Weighted clusters for the spin-1/2 ring-exchange model on a modulated face-centred cubic lattice, J = (0.5, 1, 0.8), K = 0.3

Spins 1/2 sit on an infinite face-centred cubic lattice with a periodic pattern of couplings. Its 3D cell has two sites (A, B), and A(1,0,0) is A shifted by (1,0,0) cells. Each cell's twelve bonds form three symmetry classes:
class 1, J₁ = 0.5: A–A(1,0,0), A–A(0,1,0) (making sheets)
class 2, J₂ = 1: A–B, A–B(1,0,0), A–B(0,−1,0), A–B(0,0,−1), A–B(1,−1,0), A–B(1,0,−1), A–B(0,−1,−1), A–B(1,−1,−1) (making a connected net)
class 3, J₃ = 0.8: B–B(1,0,0), B–B(0,1,0) (making sheets)
H = Σ J Sᵢ·Sⱼ + K Σ R counts each bond once, with K = 0.3 and ħ = 1. Each cell has a term R on the rings A–B(0,−1,0)–A(0,0,1)–B(1,0,0) and A–B–A(0,0,1)–B(1,−1,0). It is the cyclic permutation of the four spins plus its inverse. Bound the ground-state energy per site, e.

Bounds are rounded outwards (lower ones down, upper ones up). Gaps and percentages come from the printed numbers.

Let c₁, c₂, c₃ be the means of ⟨S·S⟩ over each class and r that of ⟨R⟩ over the rings. Then e = 0.5 c₁ + 4c₂ + 0.8 c₃ + 0.3 r. One bond has S·S = −3/4, 1/4 at total spin 0, 1, with levels −0.375, 0.125 in class 1; −0.75, 0.25 in class 2; −0.6, 0.2 in class 3. R lies between −2 and 2. Term by term, e ≥ −0.375 − 4 × 0.75 − 2 × 0.6 = −4.5750.

Any state bounds e from above. These repeat a unit along the given cell vectors, perhaps with commuting or disjoint gates on top, so that interval arithmetic can evaluate them on the infinite lattice.
optimized unit | repeated by | e ≤
two unentangled spins | (1,0,0) (0,1,0) (0,0,1) | −0.675 + 10⁻⁶
one 14-site cluster | (2,1,0) (1,−1,−1) (0,2,−1) | −0.7790
one 16-site cluster joined by four 4-site gates | (2,−1,1) (1,2,0) (1,−1,−1) | −0.8157

For Anderson's cluster bound, spread one cell's total couplings, 1 for c₁, 8 for c₂, 1.6 for c₃ and 0.6 for r, over the matching terms in a cluster, to make an operator W. Averaged over its symmetry copies, ⟨W⟩ = 2e in the ground state, so e ≥ λ/2 for its lowest eigenvalue λ. The weights can be tuned, and other terms added with weights that cancel over equivalent places, since neither changes that average. These are five of 36 clusters tried with tuned weights, each the best trade-off of bound and simplicity in its size range, except IV, picked as a weaker contrast:
I, a triangle with five of its 22 neighbours: A, B, B(1,0,0), A(0,1,0), A(0,0,1), A(0,1,1), B(0,−1,0), B(1,−1,0)
II, a class-2 bond with eight of its 18 neighbours: A, B, A(0,0,1), B(1,−1,0), B(1,0,0), B(0,−1,0), A(−1,0,0), A(0,1,0), A(−1,0,1), A(0,1,1)
III, A with ten of its twelve neighbours and two further sites: A, A(0,1,0), A(0,−1,0), B, B(0,−1,0), B(0,0,−1), B(0,−1,−1), B(1,0,0), B(1,−1,0), B(1,0,−1), B(1,−1,−1), A(0,0,1), A(0,0,−1)
IV, B with its twelve neighbours: B, B(1,0,0), B(−1,0,0), B(0,1,0), B(0,−1,0), A, A(−1,0,0), A(0,1,0), A(0,0,1), A(−1,1,0), A(−1,0,1), A(0,1,1), A(−1,1,1)
V, A with its twelve neighbours and two further sites: A, B, B(1,0,0), B(0,−1,0), B(0,0,−1), B(1,−1,0), B(1,0,−1), B(0,−1,−1), B(1,−1,−1), A(0,0,1), A(0,0,−1), A(1,0,0), A(−1,0,0), A(0,1,0), A(0,−1,0)

The table has certified lower bounds on e, with the number of free weights in brackets. The gap is from a row's best bound to the best trial state's energy, relative to 0.8907, that state's depth below the infinite-temperature energy 0.075.
cluster | sites | bonds by class | equal weights | tuned weights | added pair terms | added four-site terms | gap | seconds
I | 8 | 2+12+4 | −1.5262 | −1.4170 (4) | −1.4170 (5) | −1.3768 (19) | 63% | 0.3
II | 10 | 4+16+4 | −1.3922 | −1.3330 (6) | −1.3314 (9) | −1.2607 (61) | 50% | 1
III | 13 | 2+24+8 | −1.3182 | −1.1716 (3) | −1.1694 (4) | −1.1075 (61) | 33% | 5
IV | 13 | 8+24+4 | −1.2405 | −1.2404 (1) | none free | −1.2275 (4) | 46% | 0.7
V | 15 | 4+32+8 | −1.2814 | −1.1477 (2) | none free | not run | 37% | 3
On III, tuned weights close 29% of the gap from −1.3182, added pair terms 0.44% and added four-site terms 12%.

Number the sites of V from 1 to 15. Each row's terms share its weight evenly.
for | terms | equal weight | mean in a ground state of that W | tuned weight
c₁ | 1–12, 1–13, 1–14, 1–15 | 1 | −0.008 | 1
c₂ | 1–2, 1–3, 1–4, 1–5, 1–6, 1–7, 1–8, 1–9 | 2 | −0.136 | 5.4
c₂ | 2–10, 3–10, 4–10, 5–11, 6–10, 7–11, 8–11, 9–11 | 2 | −0.274 | 0
c₂ | 2–13, 2–14, 3–12, 3–14, 4–13, 4–15, 5–13, 5–14, 6–12, 6–15, 7–12, 7–14, 8–13, 8–15, 9–12, 9–15 | 4 | −0.224 | 2.6
c₃ | 2–3, 2–4, 3–6, 4–6, 5–7, 5–8, 7–9, 8–9 | 1.6 | −0.065 | 1.6
r | 1–2–10–6, 1–4–10–3, 11–5–1–9, 11–8–1–7 | 0.6 | −1.230 | 0.6
Equal weights let c₂ be −0.274 on 2–10 but −0.136 on the equivalent 1–2. Tuning gives these two terms the weights 0 and 0.68, and both means become −0.180 in a mixture of the tuned W's lowest states. For total Sᶻ = 1/2, 3/2, 5/2, 7/2, 9/2, W's lowest levels are −2.2954, −2.2855, −2.1916, −1.9840, −1.7215, and no other sector goes below the least of them. With these rounded weights, interval Cholesky factorization proves W ≥ −2.2954, so e ≥ −1.1477.

The best lower bound is the table's entry for III with added four-site terms, whose certificate isn't printed. So −1.1075 ≤ e ≤ −0.8157, which is 0.1407 to 0.4325 below the unentangled state's −0.675. Diagonalizing 20 sites with periods (2,−1,0) (1,2,0) (0,0,2) gives an uncertified −0.9404.
uncertified mean | optimum of cluster III | best trial state | difference × coefficient in e
c₁ | 0.0517 | 0.2114 | 0.0799
c₂ | −0.1775 | −0.2701 | −0.3704
c₃ | −0.1754 | 0.2119 | 0.3098
r | −0.9427 | −0.0358 | 0.2721
The last column adds up to 0.2914, which differs from cluster III's gap of 0.2918 owing to rounding.

Retuning cluster III, without added terms, at other values of K gives these bounds, beside its uncertified means:
K | e ≥ | c₁ | c₂ | c₃ | r
−0.3 | −1.1711 | −0.13 | −0.10 | −0.29 | 1.56
−0.1 | −0.9646 | 0.13 | −0.28 | 0.16 | 0.41
0.1 | −0.9678 | 0.09 | −0.23 | −0.01 | −0.63
0.5 | −1.4012 | 0.05 | −0.18 | −0.18 | −1.16
0.7 | −1.6358 | 0.03 | −0.17 | −0.17 | −1.18
1.1 | −2.1159 | 0.04 | −0.16 | −0.17 | −1.22
Used as a trial state at another K, the original ground state has energy e + (r)(K − 0.3), which can't be below that row's bound. Since e ≤ −0.8157, K = 1.1 gives r ≥ (−2.1159 + 0.8157)/0.8 ≥ −1.626 and K = −0.1 gives r ≤ (−0.9646 + 0.8157)/(−0.4) ≤ 0.373.